Rotating before bounding: the XY model in a field on a triangle

Each site has a spin ½ with Pauli matrices X, Y, Z, and a string is a product of these. Enclose the lowest eigenvalue E₀ of
  H = −3X₁X₂ − 3X₁X₃ − 3X₂X₃ − 2Y₁Y₂ − 2Y₁Y₃ − 4Y₂Y₃ − X₁ − 2X₂ − 2X₃

Bounds, including intermediate ones, are rounded outwards (lower ones down, upper ones up). Percentages come from the rounded numbers as printed.

A sum Σ aP of mutually anticommuting strings squares to Σ a², so it is at least −√(Σ a²). Splitting the terms into such groups,
  −3X₁X₂ − 2Y₁Y₃ ≥ −√(9 + 4) = −√13
  −2Y₁Y₂ − 3X₂X₃ ≥ −√(4 + 9) = −√13
  −3X₁X₃ − 4Y₂Y₃ ≥ −√(9 + 16) = −5
  −X₁ − 2X₂ − 2X₃ ≥ −5 (term by term)
and E₀ ≥ −10 − 2√13 ≥ −17.2112.

A unitary U = exp(iθG/2) keeps the spectrum but changes this bound, so G and θ can be chosen to improve it. A string P that anticommutes with G becomes U†PU = cP + i·sPG, where c = cos θ and s = sin θ. G = X₁Y₂Z₃ with c = 0.6, s = −0.8 sends
  −3X₁X₂ → −1.8X₁X₂ − 2.4Z₂Z₃, −3X₁X₃ → −1.8X₁X₃ + 2.4Y₂Y₃, −2Y₁Y₂ → −1.2Y₁Y₂ + 1.6Z₁Z₃, −4Y₂Y₃ → −2.4Y₂Y₃ − 3.2X₁X₃, −2X₂ → −1.2X₂ − 1.6X₁Z₂Z₃, −2X₃ → −1.2X₃ + 1.6X₁Y₂Y₃
and gives H′ = −1.8X₁X₂ − 2.4Z₂Z₃ − 5X₁X₃ − 3X₂X₃ − 1.2Y₁Y₂ + 1.6Z₁Z₃ − 2Y₁Y₃ − X₁ − 1.2X₂ − 1.6X₁Z₂Z₃ − 1.2X₃ + 1.6X₁Y₂Y₃.
G = Y₁X₂Z₃ with c = 0.6, s = 0.8 sends
  −1.8X₁X₂ → −1.08X₁X₂ + 1.44Z₁Z₃, −2.4Z₂Z₃ → −1.44Z₂Z₃ + 1.92Y₁Y₂, −3X₂X₃ → −1.8X₂X₃ − 2.4Y₁Y₃, −1.2Y₁Y₂ → −0.72Y₁Y₂ − 0.96Z₂Z₃, 1.6Z₁Z₃ → 0.96Z₁Z₃ + 1.28X₁X₂, −2Y₁Y₃ → −1.2Y₁Y₃ + 1.6X₂X₃, −X₁ → −0.6X₁ + 0.8Z₁X₂Z₃, −1.2X₃ → −0.72X₃ − 0.96Y₁X₂Y₃, 1.6X₁Y₂Y₃ → 0.96X₁Y₂Y₃ − 1.28Z₁Z₂X₃
and gives H″ = 0.2X₁X₂ + 2.4Z₁Z₃ − 2.4Z₂Z₃ + 1.2Y₁Y₂ − 5X₁X₃ − 0.2X₂X₃ − 3.6Y₁Y₃ − 0.6X₁ + 0.8Z₁X₂Z₃ − 1.2X₂ − 1.6X₁Z₂Z₃ − 0.72X₃ − 0.96Y₁X₂Y₃ + 0.96X₁Y₂Y₃ − 1.28Z₁Z₂X₃.

Grouping again,
  −0.6X₁ − 0.96Y₁X₂Y₃ ≥ −1.133
  −1.2X₂ + 1.2Y₁Y₂ ≥ −1.698
  0.2X₁X₂ + 2.4Z₁Z₃ − 1.6X₁Z₂Z₃ ≥ −2.892
  −0.72X₃ − 3.6Y₁Y₃ + 0.96X₁Y₂Y₃ ≥ −3.795
  −5X₁X₃ − 1.28Z₁Z₂X₃ − 2.4Z₂Z₃ ≥ −5.692
  −0.2X₂X₃ + 0.8Z₁X₂Z₃ ≥ −0.825
so E₀ ≥ −16.035.

For an upper bound, use the original H and take the state (unnormalized, with Z = 1 on ↑):
  3|↑↑↑⟩ + 7|↑↑↓⟩ + 7|↑↓↑⟩ + 6|↑↓↓⟩ + 6|↓↑↑⟩ + 7|↓↑↓⟩ + 7|↓↓↑⟩ + 3|↓↓↓⟩ on sites 1, 2 and 3, with ⟨X₁⟩ = ⟨X₂X₃⟩ = 134/143, ⟨X₂⟩ = ⟨X₃⟩ = ⟨X₁X₂⟩ = ⟨X₁X₃⟩ = 126/143, ⟨Y₁Y₂⟩ = ⟨Y₁Y₃⟩ = 42/143, ⟨Y₂Y₃⟩ = 62/143
This gives ⟨H⟩ = −3·(126/143) − 3·(126/143) − 3·(134/143) − 2·(42/143) − 2·(42/143) − 4·(62/143) − 134/143 − 2·(126/143) − 2·(126/143) = −2212/143 ≤ −15.4685.

Hence −16.035 ≤ E₀ ≤ −15.4685, a gap of 3.7% of the trial energy's depth below the spectrum's mean (at 0). Numerically (uncertified) E₀ ≈ −15.4891, so the lower bound has 96% of the slack.